A particle in a polyiamond of 46 triangles

·· ·· ▲A ·· ▲B ▼C ▲D ·· ·· ·· ·· ··
▼E ▲F ▼G ▲H ▼I ▲J ▼K ▲L ·· ·· ·· ··
▲M ▼N ▲O ▼P ▲Q ▼R ▲S ▼T ▲U ▼V ▲W ··
▼X ▲Y ▼Z ▲a ▼b ▲c ▼d ▲e ▼f ▲g ▼h ▲i
·· ▼j ▲k ▼l ▲m ▼n ▲o ▼p ▲q ▼r ▲s ▼t

These equilateral triangles of side 1 are joined along their common edges. Bound the lowest eigenvalue λ₁ of the continuum −∇² with hard walls. Where is the particle?

Bounds are rounded outwards (lower ones down, upper ones up), and the tabulated levels μ are rounded down. Gaps come from the printed bounds.

The area is 23√3/2, so Faber–Krahn gives λ₁ ≥ 0.9121. Along the three lattice directions, chord lengths ℓ are at most (6, 5, 5) in P, Q, R and b; (6, 5, 4) in O, S, T, Z, a, c, d, l and n; (5, 5, 4) in H, I, J and K. Each chord costs at least π²/ℓ², |∇ψ|² is 2/3 of the three squared derivatives' sum, and no triangle, listed or not, has a smaller Σ1/ℓ² than the first, so λ₁ ≥ (2π²/3)(1/36 + 1/25 + 1/25) ≥ 0.7091.

Crouzeix–Raviart functions are linear on each triangle and match only at edge midpoints. Their lowest level μ obeys μu = 16u − 4s, where s sums u over the other edges of an edge's two triangles. By Collatz–Wielandt, the largest s/u for any positive u on the 59 inner edges bounds μ from below:

edge | u | s | s/u ≤
AG | 24 | 36 + 52 = 88 | 3.667
BC | 12 | 35 + 10 = 45 | 3.750
BI | 35 | 12 + 59 + 59 = 130 | 3.715
CD | 10 | 12 + 25 = 37 | 3.700
DK | 25 | 10 + 51 + 31 = 92 | 3.680
EF | 20 | 36 + 38 = 74 | 3.700
FG | 36 | 24 + 20 + 38 + 52 = 134 | 3.723
FN | 38 | 20 + 36 + 29 + 56 = 141 | 3.711
GH | 52 | 24 + 36 + 59 + 74 = 193 | 3.712
HI | 59 | 35 + 52 + 74 + 59 = 220 | 3.729
HP | 74 | 52 + 59 + 76 + 89 = 276 | 3.730
IJ | 59 | 35 + 59 + 51 + 76 = 221 | 3.746
JK | 51 | 25 + 59 + 76 + 31 = 191 | 3.746
JR | 76 | 59 + 51 + 91 + 84 = 285 | 3.750
KL | 31 | 25 + 51 + 39 = 115 | 3.710
LT | 39 | 31 + 67 + 48 = 146 | 3.744
MN | 29 | 38 + 14 + 56 = 108 | 3.725
MX | 14 | 29 + 23 = 52 | 3.715
NO | 56 | 38 + 29 + 76 + 66 = 209 | 3.733
OP | 76 | 74 + 56 + 66 + 89 = 285 | 3.750
OZ | 66 | 56 + 76 + 48 + 67 = 247 | 3.743
PQ | 89 | 74 + 76 + 91 + 92 = 333 | 3.742
QR | 91 | 76 + 89 + 92 + 84 = 341 | 3.748
Qb | 92 | 89 + 91 + 80 + 84 = 344 | 3.740
RS | 84 | 76 + 91 + 67 + 80 = 314 | 3.739
ST | 67 | 39 + 84 + 80 + 48 = 251 | 3.747
Sd | 80 | 84 + 67 + 79 + 70 = 300 | 3.750
TU | 48 | 39 + 67 + 28 + 46 = 180 | 3.750
UV | 28 | 48 + 46 + 11 = 105 | 3.750
Uf | 46 | 48 + 28 + 55 + 41 = 172 | 3.740
VW | 11 | 28 + 13 = 41 | 3.728
Wh | 13 | 11 + 25 + 12 = 48 | 3.693
XY | 23 | 14 + 48 + 23 = 85 | 3.696
YZ | 48 | 66 + 23 + 23 + 67 = 179 | 3.730
Yj | 23 | 23 + 48 + 14 = 85 | 3.696
Za | 67 | 66 + 48 + 80 + 55 = 249 | 3.717
ab | 80 | 92 + 67 + 55 + 84 = 298 | 3.725
al | 55 | 67 + 80 + 27 + 31 = 205 | 3.728
bc | 84 | 92 + 80 + 79 + 62 = 313 | 3.727
cd | 79 | 80 + 84 + 62 + 70 = 296 | 3.747
cn | 62 | 84 + 79 + 34 + 34 = 231 | 3.726
de | 70 | 80 + 79 + 55 + 48 = 262 | 3.743
ef | 55 | 46 + 70 + 48 + 41 = 205 | 3.728
ep | 48 | 70 + 55 + 29 + 26 = 180 | 3.750
fg | 41 | 46 + 55 + 25 + 27 = 153 | 3.732
gh | 25 | 13 + 41 + 27 + 12 = 93 | 3.720
gr | 27 | 41 + 25 + 18 + 14 = 98 | 3.630
hi | 12 | 13 + 25 + 5 = 43 | 3.584
it | 5 | 12 + 6 = 18 | 3.600
jk | 14 | 23 + 27 = 50 | 3.572
kl | 27 | 55 + 14 + 31 = 100 | 3.704
lm | 31 | 55 + 27 + 34 = 116 | 3.742
mn | 34 | 62 + 31 + 34 = 127 | 3.736
no | 34 | 62 + 34 + 29 = 125 | 3.677
op | 29 | 48 + 34 + 26 = 108 | 3.725
pq | 26 | 48 + 29 + 18 = 95 | 3.654
qr | 18 | 27 + 26 + 14 = 67 | 3.723
rs | 14 | 27 + 18 + 6 = 51 | 3.643
st | 6 | 5 + 14 = 19 | 3.167

So μ ≥ 16 − 4×15/4 = 1, from BC, JR, OP, Sd, TU, UV and ep. Liu's bound 1/λ₁ ≤ 1/μ + (0.1893h)² allows for what such functions miss on triangles of side h. With h = 1 it gives λ₁ ≥ 0.9654. From above, take a continuous piecewise linear ψ with these values on the lattice with h = 1/2, where dots lie on the wall:

             ·       ·   ·   ·
           ·   ·   ·   3   3   ·
 ·   ·   ·   2   ·   6   7   5   ·
   ·   2   5   7  10  12  11   6   ·
     ·   6  10  14  16  16  13   8   ·   ·   ·
   ·   5  11  15  18  19  18  14   9   5   2   ·
 ·   3   8  14  18  20  20  18  14  10   6   3   ·
   ·   5  10  14  17  18  18  15  12   8   5   2   ·
     ·   5   9  12  14  14  13  11   8   6   3   1   ·
       ·   4   6   7   8   7   7   5   4   3   1   ·
         ·   ·   ·   ·   ·   ·   ·   ·   ·   ·   ·

With Σψ² = 8508 and Σψψ′ = 23672 over neighbouring pairs, λ₁ ≤ 32(25524 − 23672)/(25524 + 23672) ≤ 1.205. On finer meshes, the same two methods give:

h | edges | μ | lower | upper | gap/upper | time
1/2 | 256 | 1.1174 | 1.106 | 1.194 | 7.4% | 10 ms
1/4 | 1064 | 1.136 | 1.133 | 1.164 | 2.7% | 30 ms
1/8 | 4336 | 1.1439 | 1.143 | 1.154 | 0.95% | 0.1 s
1/16 | 17504 | 1.1466 | 1.1464 | 1.1504 | 0.35% | 1.0 s (also bounding λ₂ to λ₅)

Given λ₂ ≥ 2.26 from the last mesh, Lehmann–Goerisch with 2809 quartic functions narrows this to 1.148368 ≤ λ₁ ≤ 1.148384.

From the largest down, the probabilities in the best trial state, and in brackets those of the Crouzeix–Raviart eigenvector at h = 1 (both uncertified), are Q 8.7% (8.5%), b 7.9% (7.4%), R 7.5% (7.4%), S 6.7% (6.3%), d 6.6% (6.1%), c 6.4% (5.8%), P 6.1% (6.5%), a 4.9% (4.6%), O 4.2% (4.4%), J 4.0% (4.1%), Z 3.8% (3.6%), e 3.7% (3.5%) and the other 34 together 29.5% (31.8%).